Casimir bounds for Mn₁₂ as a 12-site fragment of the honeycomb lattice

All 12 sites are Mn³⁺ (s = 2). H = Σ J Sᵢ·Sⱼ over 12 bonds (model values, cm⁻¹):
J = 4 on 1–2, 2–3, 2–5, 3–6, 4–7, 5–8, 6–7, 6–9, 8–9, 9–10, 10–11, 10–12
Bound E₀, the lowest of its 2.4×10⁸ energies, by splitting H into solvable pieces.

Bounds are rounded outwards (lower ones down, upper ones up). Gaps, the slack and its shares come from the printed numbers.

If H is a sum of pieces, E₀ is at least the sum of their lowest eigenvalues. S(A) sums the spins on the sites A, so S(A)² = Σ s(s+1) + 2Σ Sᵢ·Sⱼ. Two such spins of sizes a and b, coupled to c (written a ⊗ b → c), have S(A)·S(B) = [c(c+1) − a(a+1) − b(b+1)]/2. Images are under (11 12).

Minimizing each bond, E₀ ≥ −12×4×2×(2 + 1) = −288. That would need S₂·S(1,3,5) = −3×6 = −18, below its minimum −14.

A star is a site with some of its neighbours. A linear program shares the couplings among stars:
  4 S₂·S(1,3,5) ≥ −4×2×(6 + 1) = −56
  4 S₁₀·S(9,11,12) ≥ −4×2×(6 + 1) = −56
  4 S₆·S(3,9) ≥ −4×2×(4 + 1) = −40
  4 S₇·S(4,6) ≥ −4×2×(4 + 1) = −40
  4 S₈·S(5,9) ≥ −4×2×(4 + 1) = −40
So E₀ ≥ −56 − 56 − 40 − 40 − 40 = −232.

Any state's mean energy bounds E₀ from above. A collinear state with 2, 4, 6, 8, 10 down satisfies every bond and gives −12×16 = −192. In a coupled state Sᵢ acts as gᵢS(A) (projection theorem), with g = 1 at first. Joining A to B adds the energy K times the product S(A)·S(B), where K = Σ J gᵢgⱼ over the bonds between them:
  Align S(1,3,5) to 6: g = 1/3.
  Align S(4,6) to 4: g = 1/2.
  Align S(11,12) to 4: g = 1/2.
  S(4,6) with S₇, 4 ⊗ 2 → 2: product (6 − 20 − 6)/2 = −10, K = 2×4×(1/2) = 4, energy −40; g scales by (20 − 10)/6 = 5/3 and −2/3.
  S(1,3,5) with S₂, 6 ⊗ 2 → 4: product (20 − 42 − 6)/2 = −14, K = 3×4×(1/3) = 4, energy −56; g scales by (42 − 14)/20 = 7/5 and −2/5.
  S(1,2,3,5) with S₉, 4 ⊗ 2 → 6: product (42 − 20 − 6)/2 = 8, K = 0, energy 0; g scales by (20 + 8)/42 = 2/3 and 1/3.
  S(4,6,7) with S₈, 2 ⊗ 2 → 4: product (20 − 6 − 6)/2 = 4, K = 0, energy 0; g scales by 1/2 and 1/2.
  S(1,2,3,5,9) with S(4,6,7,8), 6 ⊗ 4 → 2: product (6 − 42 − 20)/2 = −28, K = 4×(14/45)×(5/12) + 4×(14/45)×(1/2) + 4×(1/3)×(5/12) + 4×(1/3)×(1/2) = 319/135, energy −8932/135; g scales by (42 − 28)/6 = 7/3 and −4/3.
  S(1…9) with S(11,12), 2 ⊗ 4 → 6: product (42 − 6 − 20)/2 = 8, K = 0, energy 0; g scales by (6 + 8)/42 = 1/3 and 2/3.
  S(1…9,11,12) with S₁₀, 6 ⊗ 2 → 4: product (20 − 42 − 6)/2 = −14, K = 4×(7/27) + 2×4×(1/3) = 100/27, energy −1400/27.
So E₀ ≤ −40 − 56 − 8932/135 − 1400/27 < −214.01, with S = 4.

method | certified E₀ | relative gap to −222.20
12 bonds | ≥ −288.00 | 30%
+ 20 stars | ≥ −232.00 | 4.4%
+ mixtures of S(A)², S(B)², S(A)·S(B) on pairs, ≤ 6 connected sites, stars or bicliques (2 s) | ≥ −232.00 | 4.4%
SDP, ⟨O†O⟩ ≥ 0 for O linear in the spins (56 moments, <0.1 s) | ≥ −288.01 | 30%
SDP, O quadratic (1707 moments, 3 s) | ≥ −222.85 | 0.29%
collinear | ≤ −192.00 | 14%
coupled | ≤ −214.01 | 3.7%
matrix-product state (80 multiplets kept, S = 4, 2 s) | ≤ −222.20 | 0

Uncertified ⟨Sᵢ·Sⱼ⟩, averaged over images, in the matrix-product state (coupled state in brackets): −4.80 (−4.67) on 1–2, −4.48 (−4.67) on 2–3, −4.44 (−4.67) on 2–5, −4.64 (−3.63) on 3–6, −5.30 (−5.00) on 4–7, −4.90 (−4.36) on 5–8, −4.34 (−5.00) on 6–7, −4.34 (−3.89) on 6–9, −4.58 (−4.67) on 8–9, −4.17 (−3.63) on 9–10, −4.77 (−4.67) on 10–11. The last split's slack, −222.2 + 232 = 9.8, divides among its pieces by how far their means in that state (from unrounded correlations) exceed their minima:
piece | mean | minimum | share with images
4 S₆·S(3,9) | −35.93 | −40 | 42%
4 S₈·S(5,9) | −37.94 | −40 | 21%
4 S₇·S(4,6) | −38.6 | −40 | 14%
4 S₁₀·S(9,11,12) | −54.86 | −56 | 12%
4 S₂·S(1,3,5) | −54.9 | −56 | 11%